Choosing N-representability conditions beyond P, Q and G: 6 electrons in 7 orbitals of [H₃C···H···CN]⁺ with H1 1.31 Å from C2 and 1.29 Å from C6

The reacting complex [H₃C···H···CN]⁺, with H1 1.31 Å from C2 and 1.29 Å from C6, in a straight line. Its heavy atoms lie along y. Bond lengths in Å: C6–N 1.14. We keep 6 electrons in 7 atom-centred combinations of RHF/cc-pVDZ orbitals, and freeze the other 16. They are 1 = s(H1), 2 = py(C2), 3 = sp(C6), 4 = px(C6), 5 = px(N), 6 = pz(C6), 7 = pz(N).

H = Σ h_pq E_pq + ½ Σ (pq|rs)(E_pq E_rs − δ_qr E_ps), where E_pq = a_p†a_q + b_p†b_q, and a and b annihilate up and down electrons. Our bounds are for this finite model, defined by these rounded integrals, with h_pq = h_qp, (pq|rs) = (qp|rs) = (rs|pq) and all others zero. All energies are in millihartree.
h11 = −2303, h22 = −1613, h33 = −3027, h44 = −2805, h55 = −2605, h66 = −2805, h77 = −2605, h12 = −350, h13 = −323, h23 = 23, h45 = −178, h67 = −178
(11|11) = 893, (11|22) = 431, (11|33) = 493, (11|44) = 365, (11|55) = 217, (11|66) = 365, (11|77) = 217, (22|22) = 696, (22|33) = 253, (22|44) = 211, (22|55) = 150, (22|66) = 211, (22|77) = 150, (33|33) = 815, (33|44) = 619, (33|55) = 334, (33|66) = 619, (33|77) = 334, (44|44) = 637, (44|55) = 387, (44|66) = 571, (44|77) = 376, (55|55) = 766, (55|66) = 376, (55|77) = 687, (66|66) = 637, (66|77) = 387, (77|77) = 766
(12|12) = 11, (13|13) = 12, (14|14) = 3, (15|15) = 1, (16|16) = 3, (17|17) = 1, (23|23) = 2, (24|24) = 1, (26|26) = 1, (34|34) = 74, (35|35) = 3, (36|36) = 74, (37|37) = 3, (45|45) = 7, (46|46) = 33, (47|47) = 1, (56|56) = 1, (57|57) = 40, (67|67) = 7
(11|12) = 13, (11|13) = 1, (11|23) = 4, (11|45) = −10, (11|67) = −10, (22|12) = −20, (22|13) = −8, (22|23) = 8, (22|45) = −3, (22|67) = −3, (33|12) = 1, (33|13) = −9, (33|23) = 9, (33|45) = −18, (33|67) = −18, (44|12) = 4, (44|13) = −17, (44|23) = 6, (44|45) = −3, (44|67) = −4, (55|12) = 5, (55|13) = −11, (55|23) = −4, (55|45) = −8, (55|67) = −7, (66|12) = 4, (66|13) = −17, (66|23) = 6, (66|45) = −4, (66|67) = −3, (77|12) = 5, (77|13) = −11, (77|23) = −4, (77|45) = −7, (77|67) = −8
(12|13) = −2, (13|23) = −1, (14|34) = 1, (16|36) = 1, (24|34) = 4, (24|35) = −1, (26|36) = 4, (26|37) = −1, (34|35) = −11, (36|37) = −11, (45|67) = 5, (46|57) = 5, (47|56) = 1

How cheaply can we bound the energy E of the lowest singlet to within 0.7? The variational 2-RDM (two-electron reduced density matrix) lower bound, or bootstrap, is a semidefinite program. Its unknowns are the one- and two-body moments (expectation values), and it minimizes ⟨H⟩ under conditions that the true state meets. The moments that it finds, the minimizer, need not be those of any state. They can be taken real, and averaged over spin rotations and the changes of orbitals' signs that leave H unchanged. We start with the sum rules ⟨N⟩ = 6, ⟨E_pq N⟩ = 6⟨E_pq⟩ and ⟨S²⟩ = 0, and with ⟨O†O⟩ ≥ 0 for every O that removes two electrons (the P condition), adds two (Q) or moves one (G). At each step we try further conditions, going on to larger ones, up to a limit, if none gains much. We shortlist them by their results, and from that list keep the cheapest that meets the target, or else the cheapest that gains at least three quarters as much as the best.

For orbital 1, say, α1 = a1†a1, β1 = b1†b1, α1′ = 1 − α1, n1 = E11, q1 = n1 − 1, S1 is its spin, and s1 and d1 project on single and double occupation. A configuration lists the number of electrons in each orbital. The upper bound comes from a trial state, here the lowest singlet eigenvector, at −11318.15. Its main configurations, with their weights rounded down, are 1011111 18.1%, 0111111 7.1%, 2001111 6.7%, 1101111 5.0%, 1010211 4.6%, 1011102 4.6%. Numbers are computed in floating point unless they are called proved. Proved bounds are rounded outwards. Unproved energies and gains can be off by 1 in their last digit, as we round them so that they add up. Working uses the printed numbers, an expectation value given without working uses the unrounded moments, and a 0 may be a small number rounded.

Step 1. P, Q and G give −11328.29, which leaves a gap of 10.14. We show a few of the moments, rounded, in units of 10⁻⁴. We mostly pick ones that differ a lot from the trial state's, or that a test below depends on.
moment | meaning | trial state | minimizer
q3 | excess electrons in sp(C6) | −1893 | −1798
s3 | sp(C6) singly occupied | 6000 | 6110
q1n2 | excess electrons in s(H1) times electrons in py(C2) | −1872 | −1932
S1·S3 | spin correlation of s(H1) and sp(C6) | −3204 | −3263
S3·S4 | spin correlation of sp(C6) and px(C6) | 254 | 384
S3·S6 | spin correlation of sp(C6) and pz(C6) | 254 | 384
E21 | an electron from s(H1) to py(C2) | 5162 | 5187
Against the trial state, the minimizer changes the terms of H that move no electrons by −22.5. Among the others, it saves most on moving an electron from s(H1) to py(C2) (−1.5), then a pair from sp(C6) to px(C6) (−0.7), then a pair from sp(C6) to pz(C6) (−0.7).

Erdahl's T1 condition is ⟨O†O + OO†⟩ ≥ 0 for any sum O of products of three annihilators. The three-body terms cancel. T2 is like T1, but for products of a creator followed by two annihilators. The negative eigenvalues of the whole T1 matrix, over spin orbitals, add up to −1835 in those units, with most weight on products of the orbitals 123 (8%), 456 (4%), 467 (4%) and 345 (4%). Those of T2 add up to −6776, led by 4†56 (2%), 6†47 (2%), 4†45 (2%) and 6†67 (2%).

To find the numbered tests, we scan thousands of simple inequalities at the minimizer, and pick a few that it breaks, favouring short ones with a large estimated gain.

(1) X = q1 + n2 + q3, the electrons in s(H1), py(C2) and sp(C6) less 2, takes integer values, so X² ≥ X.
⟨X⟩ = ⟨q1 + n2 + q3⟩ = −1253 + 3244 + (−1798) = 193
⟨X²⟩ = ⟨2 + n2 − s1 + 2 d2 − s3 + 2 q1n2 + 2 q1q3 + 2 n2q3⟩ = 20000 + 3244 − 5637 + 2(72) − 6110 + 2(−1932) + 2(−2510) + 2(−1343) = 71
⟨½X(X − 1)⟩ = ½(71) − ½(193) = −61, which is impossible. The trial state gives 7.5.

(2) X = α1 + α2 + α3 − 1 takes integer values, so X(X − 1) ≥ 0.
⟨½X(X − 1)⟩ = ⟨1 − α1 − α2 − α3 + α1α2 + α1α3 + α2α3⟩ = 10000 − 4373 − 1622 − 4101 + 6 + 22 + 40 = −28, which is impossible. The trial state gives 17.9.

T2′ extends T2 by letting each of its two squares add its own single annihilators, on any of the same orbitals, to O. Braces limit O to some orbitals. Three sets in braces give the orbitals for each of O's three factors. Doublet or quartet limits O to that spin. We can ask that a few orbitals have a positive reduced density matrix, with only the electron numbers and spins that the other orbitals can complete. Its higher moments are new unknowns, shared with any other condition on those orbitals.
A condition's cost is its number of Lagrange multipliers: one for an equation or inequality, and r(r + 1)/2 for each spin block with r rows, which makes 3724 for P, Q and G. Its least eigenvalue is that of its matrix at the current minimizer, in the moments' units, with a row for each distinct product of operators. Its gain is the rise in the bound when we add it and solve again. A density matrix has a row for each allowed state. Higher moments are chosen to make the least eigenvalue as large as possible, even where kept conditions share them.
To search for good orbitals for a type of condition, we estimate the gains of many choices, solve with up to three of the most promising, and list the best. Other candidates may just take the orbitals of a numbered test. In all we solve with 13 conditions, and list 7.
condition | cost | least eigenvalue | gain
(1) for every choice of orbitals | 35 | – | 0.76
quartet T1 on {1,2,3,6,7} | 55 | −29 | 0.78
density matrix of {1,2,3} | 105 | −1.8 | 1.54
T2′ on {4,5,6,7}†{6}{7} | 146 | −14 | 0.03
doublet T1 on {6,7}{4,5,6}{4,5,7} | 171 | −56 | 1.06
quartet T2 on {4,5,6,7} | 300 | −35 | 0.90
density matrices of all pairs | 315 | −4.8 | 0.23
We keep the density matrix of {1,2,3}, and the gap falls to 8.60.

Step 2.
moment | meaning | trial state | minimizer
s5 | px(N) singly occupied | 6313 | 6387
S3·S4 | spin correlation of sp(C6) and px(C6) | 254 | 350
S3·S6 | spin correlation of sp(C6) and pz(C6) | 254 | 350
E43² | a pair from sp(C6) to px(C6) | −82 | −195
E54n5 | an electron from px(C6) to px(N), times electrons in px(N) | 4559 | 4522

The negative eigenvalues of T1 add up to −1575, led by 345 (5%), 367 (5%), 134 (3%) and 136 (3%). Those of T2 add up to −7125, led by 4†45 (2%), 6†67 (2%), 5†45 (2%) and 7†67 (2%).

(3) This tests the amplitude for moving an electron from px(C6) to px(N) with the T1 operators u = a4b4a5 and v = a4a5b5, writing (u,v) for ⟨u†v + vu†⟩.
(u,u) = ⟨α4β4α5 + α4′β4′α5′⟩ = ⟨1 − α4 − β4 − α5 + α4β4 + α4α5 + β4α5⟩ = 10000 − 5056 − 5056 − 4928 + 1869 + 14 + 3164 = 7
(v,v) = ⟨α4α5β5 + α4′α5′β5′⟩ = ⟨1 − α4 − α5 − β5 + α4α5 + α4β5 + α5β5⟩ = 10000 − 5056 − 4928 − 4928 + 14 + 3164 + 1734 = 0
(u,v) = ⟨b5†b4 − b5†b4α4 − b5†b4α5⟩ = 4599 − 2322 − 2261 = 16
For O = u − v, (O,O) = 7 + 0 − 2(16) = −25, which is impossible. The trial state gives 18.5.

We solve with 32 conditions, and list 12. From a long list like this one we also drop some at random, but never the best of all.
condition | cost | least eigenvalue | gain
(3) with any coefficients | 3 | −13 | 0.02
(3) for every choice of orbitals | 21 | – | 0.06
quartet T2 on {3,6}†{1,3,6}{2,3,6} | 78 | −11 | 0.07
doublet T1 on {6,7}{4,5,6}{4,5,7} | 171 | −26 | 0.49
quartet T1 on {1,2,4,5,6,7} | 210 | −8.5 | 0.03
T2′ on {1,2,3}†{6,7}{6,7} | 259 | −40 | 0.21
density matrices of {3,4,5}, {3,6,7}, {4,5,6} and {4,6,7} | 420 | −1.9 | 0.99
T1 on {3,4,5,6,7} | 875 | −28 | 1.06
T2′ on {6,7}†{4,5,6,7}{4,5,6,7} | 898 | −29 | 0.40
density matrix of {4,5,6,7} | 902 | −1.3 | 2.04
T1 on {1,3,4,5,6,7} | 2695 | −45 | 2.81
quartet T2 on {3,4,5,6,7}†{2,4,5,6,7}{3,4,5,6,7} | 2850 | −37 | 1.94
We keep T1 on {1,3,4,5,6,7}, and the gap falls to 5.79.

Step 3.
moment | meaning | trial state | minimizer
S4·S7 | spin correlation of px(C6) and pz(N) | −341 | −438
S5·S6 | spin correlation of px(N) and pz(C6) | −341 | −438
E43² | a pair from sp(C6) to px(C6) | −82 | −233
E24E35 | electrons from px(C6) to py(C2) and from px(N) to sp(C6) | 91 | 267
E26E37 | electrons from pz(C6) to py(C2) and from pz(N) to sp(C6) | 91 | 267

The negative eigenvalues of T1 add up to −1033, led by 123 (5%), 134 (4%), 136 (4%) and 246 (3%). Those of T2 add up to −4834, led by 3†13 (2%), 5†45 (1%), 7†67 (1%) and 3†23 (1%).

(4) This tests the amplitude for moving two electrons from px(C6) and px(N) to py(C2) and sp(C6) with the T1 operators u = a1a2a3, v = a1a4a5 and w = a1a6a7.
(u,u) = ⟨α1α2α3 + α1′α2′α3′⟩ = ⟨1 − α1 − α2 − α3 + α1α2 + α1α3 + α2α3⟩ = 1
(v,v) = ⟨α1α4α5 + α1′α4′α5′⟩ = ⟨1 − α1 − α4 − α5 + α1α4 + α1α5 + α4α5⟩ = 32
(w,w) = ⟨α1α6α7 + α1′α6′α7′⟩ = ⟨1 − α1 − α6 − α7 + α1α6 + α1α7 + α6α7⟩ = 32
(u,v) = ⟨a2†a3†a5a4⟩ = 12
(u,w) = ⟨a2†a3†a7a6⟩ = 12
(v,w) = ⟨a6†a7†a5a4⟩ = −2
For O = 4u − v − w, (O,O) = 16(1) + 32 + 32 − 8(12) − 8(12) + 2(−2) = −116, which is impossible. The trial state gives 241. Mixing in 116/357 ≈ 32% of the trial state would repair it, so alone it can close at most that much of the gap.

We solve with 12 conditions, and list 8.
condition | cost | least eigenvalue | gain
(4) alone | 1 | – | 0.07
density matrices of {1,2,4}, {1,2,5}, {1,2,6} and {1,2,7} | 420 | −0.22 | 0.01
T1 on {1,2,3,4,5} | 875 | −30 | 0.37
density matrix of {4,5,6,7} | 902 | −0.31 | 0.88
density matrices of {3,4,5,6} and {3,4,5,7} | 1804 | −0.32 | 0.72
quartet T2 on {1,2,3,4,5,6,7}†{1,3,4,5}{2,3,4,5} | 2485 | −25 | 0.50
all of T1 | 6958 | −34 | 1.78
quartet T2 on {1,2,3,4,5,6}†{1,2,3,4,5}{2,3,4,5,6,7} | 7260 | −33 | 1.69
We keep all of T1, and the gap falls to 4.01.

Step 4.
moment | meaning | trial state | minimizer
S3·S4 | spin correlation of sp(C6) and px(C6) | 254 | 294
S3·S5 | spin correlation of sp(C6) and px(N) | −278 | −314
S3·S6 | spin correlation of sp(C6) and pz(C6) | 254 | 294
E21 | an electron from s(H1) to py(C2) | 5162 | 5170
E43² | a pair from sp(C6) to px(C6) | −82 | −132
Against the trial state, the minimizer changes the terms of H that move no electrons by −8.4. Among the others, it saves most on moving an electron from s(H1) to py(C2) (−0.5), then a pair from sp(C6) to px(C6) (−0.4), then a pair from sp(C6) to pz(C6) (−0.4).

The whole T1 matrix has hardly any negative part. The negative eigenvalues of T2 add up to −1016, led by 5†45 (3%), 7†67 (3%), 4†45 (3%) and 6†67 (3%).

The Brillouin conditions are ⟨[H, E_pq]⟩ = 0, which holds in any eigenstate.
We solve with 7 conditions, and list 5.
condition | cost | least eigenvalue | gain
Brillouin conditions | 21 | – | 0.00
density matrices of all pairs | 315 | 0.10 | 0.00
T1 on {1,2,3,4,5} | 875 | 0.05 | 0.00
density matrices of {3,4,5,7} and {3,5,6,7} | 1804 | −0.24 | 1.73
quartet T2 on {1,2,3,4,5,6}†{1,2,3,4,5}{2,3,4,5,6,7} | 7260 | −11 | 0.48
The last addition has cut the gain of T1 on {1,2,3,4,5} from 0.37 to 0.00. We keep the density matrices of {3,4,5,7} and {3,5,6,7}, and the gap falls to 2.28.

Step 5.
moment | meaning | trial state | minimizer
S2·S4 | spin correlation of py(C2) and px(C6) | −116 | −147
S2·S5 | spin correlation of py(C2) and px(N) | 105 | 130
S2·S6 | spin correlation of py(C2) and pz(C6) | −116 | −147
E43² | a pair from sp(C6) to px(C6) | −82 | −129
E63² | a pair from sp(C6) to pz(C6) | −82 | −129

The negative eigenvalues of T2 add up to −839, led by 1†13 (2%), 5†45 (2%), 7†67 (2%) and 4†45 (2%).

We solve with 8 conditions, and list 6.
condition | cost | least eigenvalue | gain
density matrices of {1,2,4}, {1,2,5}, {1,2,6} and {1,2,7} | 420 | 0.02 | 0.00
quartet T2 on {1,2,3}†{1,3,4,5,6,7}{2,3,4,5,6,7} | 2016 | −8.2 | 0.14
T2′ on {1,2,3,4}†{1,2,3,4}{1,2,3,5} | 6073 | −10 | 0.08
quartet T2 on {1,2,3,4,5,6}†{1,2,3,4,5}{2,3,4,5,6,7} | 7260 | −10 | 0.23
T2′ on {1,2,3,4,5}†{1,2,3,4}{1,2,3,5} | 9150 | −12 | 0.12
T2 on {1,2,3,4,6}†{1,2,3,6,7}{1,2,3,4,5,7} | 29360 | −10 | 0.33
We keep T2 on {1,2,3,4,6}†{1,2,3,6,7}{1,2,3,4,5,7}, and the gap falls to 1.95.

Step 6.
moment | meaning | trial state | minimizer
S2·S4 | spin correlation of py(C2) and px(C6) | −116 | −156
S2·S5 | spin correlation of py(C2) and px(N) | 105 | 138
S2·S6 | spin correlation of py(C2) and pz(C6) | −116 | −155
E43² | a pair from sp(C6) to px(C6) | −82 | −132
E63² | a pair from sp(C6) to pz(C6) | −82 | −128

The negative eigenvalues of T2 add up to −433, led by 5†45 (4%), 7†67 (4%), 4†45 (3%) and 6†67 (3%).

condition | cost | least eigenvalue | gain
density matrices of {1,2,4}, {1,2,5}, {1,2,6} and {1,2,7} | 420 | 0.02 | 0.00
quartet T2 on {1,2,3,4,5,6}†{1,2,3,4,5}{2,3,4,5,6,7} | 7260 | −5.3 | 0.06
T2′ on {1,2,5,7}†{1,2,3,4,5,6,7}{1,2,3,4,5,6,7} | 25725 | −12 | 0.84
We keep T2′ on {1,2,5,7}†{1,2,3,4,5,6,7}{1,2,3,4,5,6,7}, and the gap falls to 1.11.

In one more step we solve with 1 condition, but find none that narrows the gap, so we stop.

These six additions cost 66647, and fall short of the target. Leaving out each addition in turn would lose 0.03, 0.00, 0.30, 0.51, 0.02 and 0.84. For comparison, P, Q and G would leave 4.40 with all of T1 at a cost of 6958, or 0.97 with all of T2′ at a cost of 74781.

For the conditions that we kept, the Lagrange multipliers write H as a constant plus terms with nonnegative expectation values (a sum-of-squares certificate, too long to print). Rounding them and the trial state, checking in exact arithmetic and rounding the result outwards proves −11319.27 ≤ E ≤ −11318.14.
Evaluating the certificate in the trial state shows where the remaining gap is, rounded so as to add up: 0.02 in P, 0.15 in G, 0.03 in the density matrix of {1,2,3}, 0.20 in all of T1, 0.33 in the density matrices of {3,4,5,7} and {3,5,6,7}, 0.04 in T2 on {1,2,3,4,6}†{1,2,3,6,7}{1,2,3,4,5,7} and 0.34 in T2′ on {1,2,5,7}†{1,2,3,4,5,6,7}{1,2,3,4,5,6,7}. The other conditions have under 0.01 each.